Moment hierarchy for the spin-1/2 XXZ model on a three-coordinated hexagonal net, J = (1, 0.3), Δ = 0.5

Spins 1/2 with Pauli matrices X, Y, Z sit on an infinite three-coordinated hexagonal net. Its 3D cell has six sites (A1 to A6), and A3(0,−1,0) is A3 shifted by (0,−1,0) cells. Each cell's nine bonds form two symmetry classes:
class 1, J₁ = 1: A1–A3, A1–A3(0,−1,0), A2–A4, A2–A4(−1,−1,0), A5–A6, A5–A6(−1,0,0) (making chains)
class 2, J₂ = 0.3: A1–A2, A3–A5, A4–A6(0,0,1) (making dimers)
H = Σ J (XᵢXⱼ + YᵢYⱼ + Δ ZᵢZⱼ) counts each bond once, with Δ = 0.5. Bound the ground-state energy per site, e.

Bounds and proved ranges are rounded outwards (lower ends down, upper ends up). Gaps and percentages come from the printed numbers.

Let t₁, t₂ be the means of ⟨XX + YY⟩ over each class and z₁, z₂ those of ⟨ZZ⟩ over each class. Then e = t₁ + 0.15 t₂ + 0.5 z₁ + 0.075 z₂. Averaged over spin rotations about z, a bond has ⟨XX⟩ = ⟨YY⟩ = t/2. One bond splits into blocks with ZZ = −1 and 1, with levels −2.5, 1.5, 0.5 in class 1; −0.75, 0.45, 0.15 in class 2. Term by term, e ≥ −2.5 − (1/2) × 0.75 = −2.8750.

Any state bounds e from above. These repeat a unit along the given cell vectors, perhaps with commuting or disjoint gates on top, so that interval arithmetic can evaluate them on the infinite lattice.
optimized unit | repeated by | e ≤
six unentangled spins | (1,0,0) (0,1,0) (0,0,1) | −1.15 + 10⁻⁶
six spins with 9 commuting gates exp(−iθSᶻSᶻ), one a bond, in local axes | (1,0,0) (0,1,0) (0,0,1) | −1.5048
two 12-site clusters | (2,2,0) (1,−1,0) (0,1,1) | −1.4839
two 12-site clusters joined by four 4-site gates | (2,2,0) (1,−1,0) (0,1,1) | −1.5475

The matrix ⟨P†Q⟩ over any list of operators is positive semidefinite in every state. A ground state averaged over symmetries keeps its energy, so entries can be equated under translations and 12 point operations, and many vanish or coincide by spin symmetries and time reversal. Optimizing over the remaining entries, or moments, is a semidefinite program, whose dual certificate is verified in interval arithmetic. The list is centred on A1, with 1 included, and reach is the sum of an operator's sites' distances from the centre, in bonds. For example, with A1, A3, A2, A3(0,−1,0) as sites 0 to 3, the matrix's real part includes
P \ Q | X₀ | X₁ | X₂ | iZ₀Y₂ | iZ₀Y₃
X₀ | 1 | (1/2)t₁ | (1/2)t₂ | (1/2)t₂ | (1/2)t₁
X₁ | (1/2)t₁ | 1 | ⟨X₁X₂⟩ | 0 | 0
X₂ | (1/2)t₂ | ⟨X₁X₂⟩ | 1 | −z₂ | 0
iZ₀Y₂ | (1/2)t₂ | 0 | −z₂ | 1 | ⟨X₁X₂⟩
iZ₀Y₃ | (1/2)t₁ | 0 | 0 | ⟨X₁X₂⟩ | 1

rung | operators added (how many) | moments | e ≥ | relative gap to −1.5475 | uncertified t₁, t₂, z₁, z₂ | seconds
1 | X, Y, Z to reach 1 (12); H's own bond strings to reach 1 (9) | 8 | −1.8156 | 17% | −1.41, −0.94, −0.53, −0.05 | <0.1
2 | X, Y, Z to reach 4 (138); H's own bond strings to reach 5 (63) | 480 | −1.8156 | 17% | −1.41, −0.94, −0.53, −0.05 | 0.3
3 | other Pauli strings on bonds to reach 3 (54) | 546 | −1.6583 | 7.2% | −1.30, −0.71, −0.49, −0.15 | 0.4
4 | products of spins two steps apart to reach 2 (81) | 902 | −1.6397 | 6.0% | −1.28, −0.70, −0.48, −0.15 | 0.8
5 | three-spin products to reach 2 (81) | 1364 | −1.6362 | 5.7% | −1.28, −0.67, −0.49, −0.16 | 2
6 | X, Y, Z to reach 5 (267); other Pauli strings on bonds to reach 7 (270); three-spin products to reach 3 (243) | 4417 | −1.6065 | 3.8% | −1.26, −0.64, −0.48, −0.13 | 27
Three-spin products live on connected triples.

Starting from rung 5's −1.6362, each group of operators is either dropped or extended by one shell, and the extensions' gains were used to choose rung 6:
operators | e ≥ if dropped | next reach (how many) | moments | e ≥ if extended
X, Y, Z | −1.6659 | 5 (267) | 2286 | −1.6292
H's own bond strings | −1.6369 | 7 (135) | 2133 | −1.6342
other Pauli strings on bonds | −1.6599 | 5 (126) | 1781 | −1.6249
products of spins two steps apart | −1.6493 | 4 (216) | 2517 | −1.6306
three-spin products | −1.6397 | 3 (243) | 1867 | −1.6269
Dropping X, Y, Z costs most, 0.0297 or 33% of that rung's gap. Of the extensions that were run, that of other Pauli strings on bonds gains most, 0.0113 or 13% of that rung's gap.

Rung 6 raises the −2.8750 found by hand to −1.6065, with a separate certificate that isn't printed. So −1.6065 ≤ e ≤ −1.5475, which is 0.3975 to 0.4565 below the unentangled state's −1.15. Quantum Monte Carlo on 864 sites at temperature 1/10 gives an uncertified −1.5618 ± 0.0004, 76% of the way from the lower bound to the upper. Minimizing and maximizing a mean under rung 5 and e ≤ −1.5475 bounds it too.
symmetry-averaged mean | rung 6, uncertified | best trial state | proved range
t₁ | −1.260 | −1.247 | −1.318 to −1.099
t₂ | −0.638 | −0.520 | −1.122 to 0.133
z₁ | −0.481 | −0.443 | not run
z₂ | −0.132 | −0.012 | −0.455 to 0.267
XX on A1–A4 (2 steps) | 0.265 | not run | −0.115 to 0.457
XX on A1–A1(0,1,0) (2 steps) | 0.352 | not run | 0.169 to 0.513
XX on A1–A6 (3 steps) | −0.253 | not run | −0.503 to 0.252
XX on A1–A2(0,1,0) (3 steps) | −0.264 | not run | not run
XX on A1–A1(1,1,0) (4 steps) | 0.269 | not run | not run

At other values of Δ, rung 5 and a state with commuting gates, its repeating unit and angles chosen afresh for each row, give these bounds, beside the rung's uncertified means:
Δ | e ≥ | e ≤ | relative gap | t₁ | t₂ | z₁ | z₂ | XX on A1–A4
−0.1 | −1.3679 | −1.2954 | 5.6% | −1.28 | −0.83 | −0.37 | −0.09 | 0.37
0.1 | −1.4484 | −1.3586 | 6.6% | −1.29 | −0.78 | −0.41 | −0.11 | 0.34
0.3 | −1.5379 | −1.4289 | 7.6% | −1.29 | −0.72 | −0.45 | −0.13 | 0.30
0.7 | −1.7435 | −1.5851 | 10% | −1.26 | −0.61 | −0.53 | −0.19 | 0.23
0.9 | −1.8609 | −1.6689 | 12% | −1.23 | −0.54 | −0.58 | −0.23 | 0.19
1.3 | −2.1315 | −1.9759 | 7.9% | −1.10 | −0.41 | −0.69 | −0.38 | 0.13